Branching on symmetry in a 2-RDM bound: 10 electrons in 7 orbitals of nitrous acid with its O1–N bond stretched to 1.85 Å

Nitrous acid (HNO₂, SMILES ON=O, with its heavy atoms numbered from the left), with its O1–N bond stretched from 1.33 to 1.85 Å. It lies in the xy plane. Bond lengths in Å: N–O3 1.19. We keep 10 electrons in 7 localized RHF/def2-SVP orbitals, and freeze the other 14. Filled in the mean field: 1 = sp(O3), 2 = sp(O1), 3 = πz(N–O3), 4 = p(O3), 5 = σ(O1–N). Empty: 6 = πz*(N–O3), 7 = σ*(O1–N).

H = Σ h_pq E_pq + ½ Σ (pq|rs)(E_pq E_rs − δ_qr E_ps), where E_pq = a_p†a_q + b_p†b_q, and a and b annihilate up and down electrons. Our bounds are for this finite model, defined by these rounded integrals, with h_pq = h_qp, (pq|rs) = (qp|rs) = (rs|pq) and all others zero. Repulsion integrals under 8 were replaced by their mean field. All energies are in millihartree.
h11 = −5157, h22 = −3963, h33 = −4610, h44 = −4839, h55 = −3957, h66 = −4115, h77 = −3850, h12 = 1, h15 = 16, h17 = −10, h24 = −32, h25 = −189, h27 = −162, h36 = 456, h45 = 104, h47 = 268, h57 = 110
(11|11) = 885, (11|22) = 173, (11|33) = 584, (11|44) = 702, (11|55) = 248, (11|66) = 507, (11|77) = 341, (22|22) = 886, (22|33) = 213, (22|44) = 211, (22|55) = 542, (22|66) = 245, (22|77) = 454, (33|33) = 603, (33|44) = 583, (33|55) = 330, (33|66) = 569, (33|77) = 420, (44|44) = 726, (44|55) = 305, (44|66) = 516, (44|77) = 398, (55|55) = 592, (55|66) = 383, (55|77) = 538, (66|66) = 611, (66|77) = 480, (77|77) = 569
(13|13) = 68, (14|14) = 106, (16|16) = 57, (17|17) = 20, (25|25) = 54, (27|27) = 42, (34|34) = 25, (36|36) = 183, (37|37) = 11, (45|45) = 20, (46|46) = 15, (47|47) = 75, (56|56) = 10, (57|57) = 192, (67|67) = 20
(11|17) = −20, (11|27) = 13, (11|36) = −206, (11|47) = −153, (11|57) = −69, (22|17) = 10, (22|24) = −11, (22|27) = −10, (22|36) = 37, (22|45) = 54, (22|47) = 76, (22|57) = 200, (33|24) = 8, (33|25) = 9, (33|27) = 21, (33|36) = −66, (33|45) = −31, (33|47) = −59, (33|57) = −110, (44|17) = −9, (44|27) = 17, (44|36) = −140, (44|45) = −14, (44|47) = −128, (44|57) = −81, (55|17) = 14, (55|24) = 8, (55|25) = 39, (55|27) = 35, (55|36) = 76, (55|45) = 9, (55|47) = 79, (55|57) = 58, (66|24) = 9, (66|25) = 13, (66|27) = 26, (66|36) = 30, (66|45) = −41, (66|47) = −14, (66|57) = −137, (77|17) = 8, (77|24) = 8, (77|25) = 23, (77|27) = 31, (77|36) = 78, (77|45) = −17, (77|47) = 58, (77|57) = −36
(13|16) = −60, (14|15) = 8, (14|17) = −43, (17|36) = 9, (24|25) = 13, (24|27) = 12, (25|27) = 46, (34|46) = −15, (34|67) = 12, (35|67) = −9, (36|45) = −23, (36|47) = 90, (36|57) = −43, (37|46) = 10, (37|56) = −8, (37|67) = 9, (45|57) = 58, (47|57) = 8, (56|67) = −13

We want a narrow window on the energy E of the lowest singlet. Does symmetry help more than further positivity conditions? The variational 2-RDM (two-electron reduced density matrix) lower bound, or bootstrap, is a semidefinite program. Its unknowns are the one- and two-body moments (expectation values), and it minimizes ⟨H⟩ under conditions that the true state meets. The moments that it finds, the minimizer, need not be those of any state. They can be taken real, and averaged over spin rotations and the changes of orbitals' signs that leave H unchanged. We start with the sum rules ⟨N⟩ = 10, ⟨E_pq N⟩ = 10⟨E_pq⟩ and ⟨S²⟩ = 0, and with ⟨O†O⟩ ≥ 0 for every O that removes two electrons (the P condition), adds two (Q) or moves one (G). Our plan from the start is to branch on a symmetry. In the first step we compare that with some cheap conditions, and then we set a target for the gap. At each later step we try further conditions, going on to larger ones, up to a limit, if none gains much. We shortlist them by their results, and from that list keep the cheapest that meets the target, or else the cheapest that gains at least nine tenths as much as the best.

For orbital 1, say, α1 = a1†a1, β1 = b1†b1, α1′ = 1 − α1, n1 = E11, m1 = 2 − n1, S1 is its spin, and z1, s1 and d1 project on zero, single and double occupation. A configuration lists the number of electrons in each orbital. The upper bound comes from a trial state, here the lowest singlet eigenvector, at −26458.976. Its main configurations, with their weights rounded down, are 2222200 87.1%, 2222002 5.2%, 2202220 3.3%, 2211211 1.4%, 2221102 0.57%, 2222101 0.39%. Numbers are computed in floating point unless they are called proved. Proved bounds are rounded outwards. Unproved energies and gains can be off by 1 in their last digit, as we round them so that they add up. Working uses the printed numbers, an expectation value given without working uses the unrounded moments, and a 0 may be a small number rounded.

Step 1. P, Q and G give −26463.261, which leaves a gap of 4.285. We show a few of the moments, rounded, in units of 10⁻⁴. We mostly pick ones that differ a lot from the trial state's, or that a test below depends on.
moment | meaning | trial state | minimizer
d6 | πz*(N–O3) doubly occupied | 390 | 468
n6 | electrons in πz*(N–O3) | 988 | 1132
m1n6 | holes in sp(O3) times electrons in πz*(N–O3) | 27 | 29
m3n6 | holes in πz(N–O3) times electrons in πz*(N–O3) | 1733 | 1929
S3·S5 | spin correlation of πz(N–O3) and σ(O1–N) | −19 | −43
E63² | a pair from πz(N–O3) to πz*(N–O3) | −3678 | −3824
E63E74 | electrons from πz(N–O3) to πz*(N–O3) and from p(O3) to σ*(O1–N) | −2222 | −2324
Against the trial state, the minimizer changes the terms of H that move no electrons by +8.50. Among the others, it saves most on moving a pair from πz(N–O3) to πz*(N–O3) (−2.68), then two electrons from πz(N–O3) and p(O3) to πz*(N–O3) and σ*(O1–N) (−2.05), then a pair from p(O3) to σ*(O1–N) (−1.94).

To find the numbered tests, we scan thousands of simple inequalities at the minimizer, and pick a few that it breaks, favouring short ones with a large estimated gain.

(1) X = n6 − m1 − m3, the electrons in sp(O3), πz(N–O3) and πz*(N–O3) less 4, takes integer values, so X² ≥ X.
⟨X⟩ = ⟨n6 − m1 − m3⟩ = 1132 − 16 − 1047 = 69
⟨X²⟩ = ⟨m1 + m3 + n6 + 2 z1 + 2 z3 + 2 d6 + 2 m1m3 − 2 m1n6 − 2 m3n6⟩ = 16 + 1047 + 1132 + 2(7) + 2(402) + 2(468) + 2(2) − 2(29) − 2(1929) = 37
⟨½X(X − 1)⟩ = ½(37) − ½(69) = −16, which is impossible. The trial state gives 6.1.

Erdahl's T1 condition is ⟨O†O + OO†⟩ ≥ 0 for any sum O of products of three annihilators. The three-body terms cancel. T2 is like T1, but for products of a creator followed by two annihilators. T2′ extends T2 by letting each of its two squares add its own single annihilators, on any of the same orbitals, to O. Braces limit O to some orbitals. Three sets in braces give the orbitals for each of O's three factors. Doublet or quartet limits O to that spin. We can ask that a few orbitals have a positive reduced density matrix, with only the electron numbers and spins that the other orbitals can complete. Its higher moments are new unknowns, shared with any other condition on those orbitals.
A condition's cost is its number of Lagrange multipliers: one for an equation or inequality, and r(r + 1)/2 for each spin block with r rows, which makes 3724 for P, Q and G. Its least eigenvalue is that of its matrix at the current minimizer, in the moments' units, with a row for each distinct product of operators. Its gain is the rise in the bound when we add it and solve again. A density matrix has a row for each allowed state. Higher moments are chosen to make the least eigenvalue as large as possible, even where kept conditions share them.
To search for good orbitals for a type of condition, we estimate the gains of many choices, solve with up to three of the most promising, and list the best. Other candidates may just take the orbitals of a numbered test. In all we solve with 8 conditions, and list 5.
condition | cost | least eigenvalue | gain
T2′ on {1,4} | 81 | −0.44 | 0.023
T1 on {3,5}{3,6}{6,7} | 88 | −40 | 0.404
density matrix of {1,3,6} | 91 | −1.4 | 0.117
density matrices of {4,5,6}, {4,5,7} and {5,6,7} | 273 | −4.3 | 0.475
quartet T2 on {3,4,5,6}†{3,6,7}{5,6,7} | 300 | −49 | 0.664

Now consider symmetry. Every term of H changes the number of electrons in {3,6} by an even amount, so an eigenstate can be taken to have a definite parity there, which is that of the number of singly occupied orbitals.
{3,6} is even in the trial state, which requires −s3 + s6 = 0. The minimizer has ⟨−s3 + s6⟩ = −244 + 195 = −49, which shows that it mixes in the other parity.

We can add the density matrix of such a set with both parities, or branch: solve once with only its even states and once with only its odd ones, and take the lower of the two bounds.
orbitals | both parities | even | odd | gain
{3,6} | −26463.218 | −26462.573 | −26347.904 | 0.688
As planned, we branch on {3,6}, which gains more than the best of the conditions above, though we put a low cap on their cost. The density matrix with both parities already gives 0.043 of that gain. Adding all of T1 instead would gain 1.628 at a cost of 6958. The odd branch is already above the trial state, so only the even one needs more work, and its gap is 3.597. We set a target of 0.3. From now on, a density matrix keeps only the states that can occur in that branch.

Step 2.
moment | meaning | trial state | minimizer
d6 | πz*(N–O3) doubly occupied | 390 | 441
n6 | electrons in πz*(N–O3) | 988 | 1080
S3·S7 | spin correlation of πz(N–O3) and σ*(O1–N) | 20 | 37
E63² | a pair from πz(N–O3) to πz*(N–O3) | −3678 | −3830
E35E76 | electrons from σ(O1–N) to πz(N–O3) and from πz*(N–O3) to σ*(O1–N) | 375 | 530

(2) This tests the amplitude for moving two electrons from σ(O1–N) and πz*(N–O3) to πz(N–O3) and σ*(O1–N) with the T2 operators u = b6†a3a6, v = b7†a3a7 and w = b7†a5a6, writing (u,v) for ⟨u†v + vu†⟩.
(u,u) = ⟨α3α6β6′ + α3′α6′β6⟩ = ⟨½ n6 − d6 + ⅔ S3·S6⟩ = ½(1080) − 441 + ⅔(−139) ≈ 6.3
(v,v) = ⟨α3α7β7′ + α3′α7′β7⟩ = ⟨½ n7 − d7 + ⅔ S3·S7⟩ = ½(1662) − 703 + ⅔(37) ≈ 153
(w,w) = ⟨α5α6β7′ + α5′α6′β7⟩ = ⟨½ n6 − ¼ m5n6 + ¼ m5n7 − ¼ n6n7 + ⅓ S5·S6 + ⅓ S5·S7 + ⅓ S6·S7⟩ = ½(1080) − ¼(196) + ¼(2527) − ¼(404) + ⅓(16) + ⅓(−42) + ⅓(−54) ≈ 995
(u,v) = ⟨−a6†b7†b6a7⟩ = ⟨⅔ S6·S7⟩ = ⅔(−54) = −36
(u,w) = ⟨−a3†b7†b6a5⟩ = ⟨−⅓ E35E76 − ⅙ E75E36⟩ = −⅓(530) − ⅙(−262) = −133
(v,w) = ⟨a3†a7†a6a5⟩ = ⟨⅙ E35E76 − ⅙ E75E36⟩ = ⅙(530) − ⅙(−262) = 132
For O = 13u + 2v + w, (O,O) = 169(6.3) + 4(153) + 995 + 52(−36) + 26(−133) + 4(132) ≈ −2130, which is impossible. The trial state gives 329.

We solve with 23 conditions, and list 11.
condition | cost | least eigenvalue | gain
(2) alone | 1 | – | 0.196
(2) with any coefficients | 6 | −13 | 0.207
T2 on {1,4} | 39 | −0.39 | 0.021
quartet T2 on {3,6}†{3,6,7}{5,6,7} | 78 | −17 | 0.350
density matrix of {3,5,6,7} | 161 | −12 | 1.274
T1 on {3,5,6,7} | 220 | −33 | 0.291
T2′ on {3,4,5}†{3}{6,7} | 274 | −13 | 0.157
quartet T2 on {3,4,5,6}†{3,6,7}{5,6,7} | 300 | −34 | 0.517
doublet T2 on {3,6}†{3,6}{4,5,7} | 300 | −41 | 0.393
T2 on {4,5,7} | 423 | −8.0 | 0.054
T2′ on {3,6}†{3,6}{4,5,7} | 673 | −44 | 0.461
We keep the density matrix of {3,5,6,7}, and the gap falls to 2.323.

Step 3. The unit is now 10⁻⁵.
moment | meaning | trial state | minimizer
n6 | electrons in πz*(N–O3) | 9875 | 10535
z1 | sp(O3) empty | 68 | 77
z4 | p(O3) empty | 343 | 524
E63² | a pair from πz(N–O3) to πz*(N–O3) | −36776 | −37872
E74² | a pair from p(O3) to σ*(O1–N) | −9411 | −11942

(3) This tests the amplitude for moving an electron from sp(O3) to p(O3) with the T2 operators u = b1†a1a4 and v = b4†a1a4.
(u,u) = ⟨α1β1′α4 + α1′β1α4′⟩ = ⟨½ m1 − z1 + ⅔ S1·S4⟩ = 5
(v,v) = ⟨α1α4β4′ + α1′α4′β4⟩ = ⟨½ m4 − z4 + ⅔ S1·S4⟩ = 1121
(u,v) = ⟨−b4†b1 + b4†b1α1′ + b4†b1α4′⟩ = ⟨−½ E41 + ½ m4E41 + ½ E41m1⟩ = 99
For O = 12u − v, (O,O) = 144(5) + 1121 − 24(99) = −535, which is impossible. The trial state gives 67.

We solve with 17 conditions, and list 9.
condition | cost | least eigenvalue | gain
(3) with any coefficients | 3 | −3.5 | 0.015
T1 on {2,4,5,7} | 220 | −40 | 0.015
doublet T2 on {4,5,6}†{3,6}{3,7} | 231 | −10 | 0.003
quartet T2 on {3,4,5,6}†{3,6,7}{5,6,7} | 300 | −4.1 | 0.001
T2 on {1,4,5} | 423 | −14 | 0.028
quartet T2 on {3,4,5,7}†{3,5,6,7}{4,5,6,7} | 820 | −137 | 0.272
T1 on {3,4,5,6,7} | 875 | −131 | 0.094
density matrices of {2,4,5,7} and {4,5,6,7} | 882 | −9.6 | 0.512
T2′ on {3,4,5,6}†{6,7}{3,4,6,7} | 1921 | −70 | 0.345
The last addition has cut the gain of quartet T2 on {3,4,5,6}†{3,6,7}{5,6,7} from 0.517 to 0.001. We keep the density matrices of {2,4,5,7} and {4,5,6,7}, and the gap falls to 1.811.

Step 4. The unit is now 10⁻⁴.
moment | meaning | trial state | minimizer
m3 | holes in πz(N–O3) | 971 | 1014
n6 | electrons in πz*(N–O3) | 988 | 1035
m3n6 | holes in πz(N–O3) times electrons in πz*(N–O3) | 1733 | 1822
E63² | a pair from πz(N–O3) to πz*(N–O3) | −3678 | −3763
E63E74 | electrons from πz(N–O3) to πz*(N–O3) and from p(O3) to σ*(O1–N) | −2222 | −2371
Against the trial state, the minimizer changes the terms of H that move no electrons by +3.73. Among the others, it saves most on moving two electrons from πz(N–O3) and p(O3) to πz*(N–O3) and σ*(O1–N) (−2.59), then a pair from πz(N–O3) to πz*(N–O3) (−1.56), then a pair from p(O3) to σ*(O1–N) (−0.91).

A triangle inequality says that the probabilities of an occupation pattern on three spin orbitals and of its opposite have a nonnegative sum.
We solve with 21 conditions, and list 12.
condition | cost | least eigenvalue | gain
density matrix of {3,4,6,7} | 161 | −2.0 | 1.032
T1 on {1,2,3,4} | 220 | 9311 | 0.000
density matrices of {1,2,4}, {1,3,4}, {1,4,5} and {1,4,7} | 353 | −0.10 | 0.034
T2 on {1,4,5} | 423 | −0.98 | 0.020
all triangle inequalities | 728 | 0.23 | 0.000
T2′ on {3,4,5,6}†{6,7}{3,4,6,7} | 1921 | −8.9 | 0.381
T2 on {1,4,5,7} | 2380 | −1.2 | 0.033
T1 on {1,3,4,5,6,7} | 2695 | −13 | 0.222
T2 on {3,4,6,7}†{3,6,7}{3,4,5,6,7} | 4236 | −18 | 0.311
all of T1 | 6958 | −17 | 0.237
quartet T2 | 10878 | −11 | 0.450
T2 on {1,3,4,5,6,7} | 27531 | −28 | 1.144
We keep the density matrix of {3,4,6,7}, and the gap falls to 0.779.

Step 5. The unit is now 10⁻⁵.
moment | meaning | trial state | minimizer
z1 | sp(O3) empty | 68 | 78
m1n7 | holes in sp(O3) times electrons in σ*(O1–N) | 51 | 128
S1·S7 | spin correlation of sp(O3) and σ*(O1–N) | −7 | −25
E41 | an electron from sp(O3) to p(O3) | −181 | −315
E63E74 | electrons from πz(N–O3) to πz*(N–O3) and from p(O3) to σ*(O1–N) | −22217 | −22447

(4) This tests the amplitude for moving an electron from sp(O3) to p(O3) with the T2 operators u = b1†a1a4 and v = b4†a1a4.
(u,u) = ⟨α1β1′α4 + α1′β1α4′⟩ = ⟨½ m1 − z1 + ⅔ S1·S4⟩ = ½(192) − 78 + ⅔(−4) ≈ 15.3
(v,v) = ⟨α1α4β4′ + α1′α4′β4⟩ = ⟨½ m4 − z4 + ⅔ S1·S4⟩ = ½(3088) − 371 + ⅔(−4) ≈ 1170
(u,v) = ⟨−b4†b1 + b4†b1α1′ + b4†b1α4′⟩ = ⟨−½ E41 + ½ m4E41 + ½ E41m1⟩ = −½(−315) + ½(−13) + ½(−2) = 150
For O = 8u − v, (O,O) = 64(15.3) + 1170 − 16(150) ≈ −251, which is impossible. The trial state gives 216. Mixing in 251/467 ≈ 54% of the trial state would repair it, so alone it can close at most that much of the gap.

condition | cost | least eigenvalue | gain
(4) alone | 1 | – | 0.007
(4) with any coefficients | 3 | −3.5 | 0.007
quartet T2 on {1,3,4,6}†{1,3,4,5,6,7}{2,3,4,5,6,7} | 3570 | −62 | 0.184
all of T1 | 6958 | −93 | 0.126
T2 on {1,3,4,5,6,7} | 27531 | −211 | 0.450
We keep T2 on {1,3,4,5,6,7}, and the gap falls to 0.329.

Step 6. The unit is now 10⁻⁴.
moment | meaning | trial state | minimizer
m2 | holes in sp(O1) | 42 | 45
S2·S6 | spin correlation of sp(O1) and πz*(N–O3) | 0 | −2
S3·S7 | spin correlation of πz(N–O3) and σ*(O1–N) | 20 | 18
E52 | an electron from sp(O1) to σ(O1–N) | 197 | 205
E63E75 | electrons from πz(N–O3) to πz*(N–O3) and from σ(O1–N) to σ*(O1–N) | 721 | 739

condition | cost | least eigenvalue | gain
density matrices of {1,2,3}, {1,2,4}, {1,2,5} and {1,2,6} | 342 | −0.02 | 0.001
quartet T2 on {1,3,4,6}†{1,3,4,5,6,7}{2,3,4,5,6,7} | 3570 | −0.05 | 0.000
quartet T2 on {1,2,4,5,7}†{1,3,4,5,6,7}{2,3,4,5,6,7} | 5565 | −2.9 | 0.027
all of T1 | 6958 | −2.8 | 0.010
T2 on {2,3,5,6,7} | 9150 | −1.9 | 0.010
all of T2 | 69874 | −5.3 | 0.243
We keep all of T2, and the gap falls to 0.086.

That meets the target. Without branching, the same additions and the density matrix of {3,6} with both parities would leave 0.097. For comparison, the even branch would leave 2.376 with all of T1 at a cost of 6958, or 0.161 with all of T2′ at a cost of 74781.

For the conditions that we kept, the Lagrange multipliers write H as a constant plus terms with nonnegative expectation values (a sum-of-squares certificate, too long to print). Rounding them and the trial state, checking in exact arithmetic and rounding the result outwards proves that the odd branch is at least −26347.904, and that −26459.063 ≤ E ≤ −26458.975.
Evaluating the certificate in the trial state shows where the remaining gap is, rounded so as to add up: 0.004 in Q, 0.004 in the density matrix of {3,5,6,7}, 0.005 in the density matrices of {2,4,5,7} and {4,5,6,7}, 0.015 in the density matrix of {3,4,6,7} and 0.058 in all of T2. The other conditions have under 0.001 each.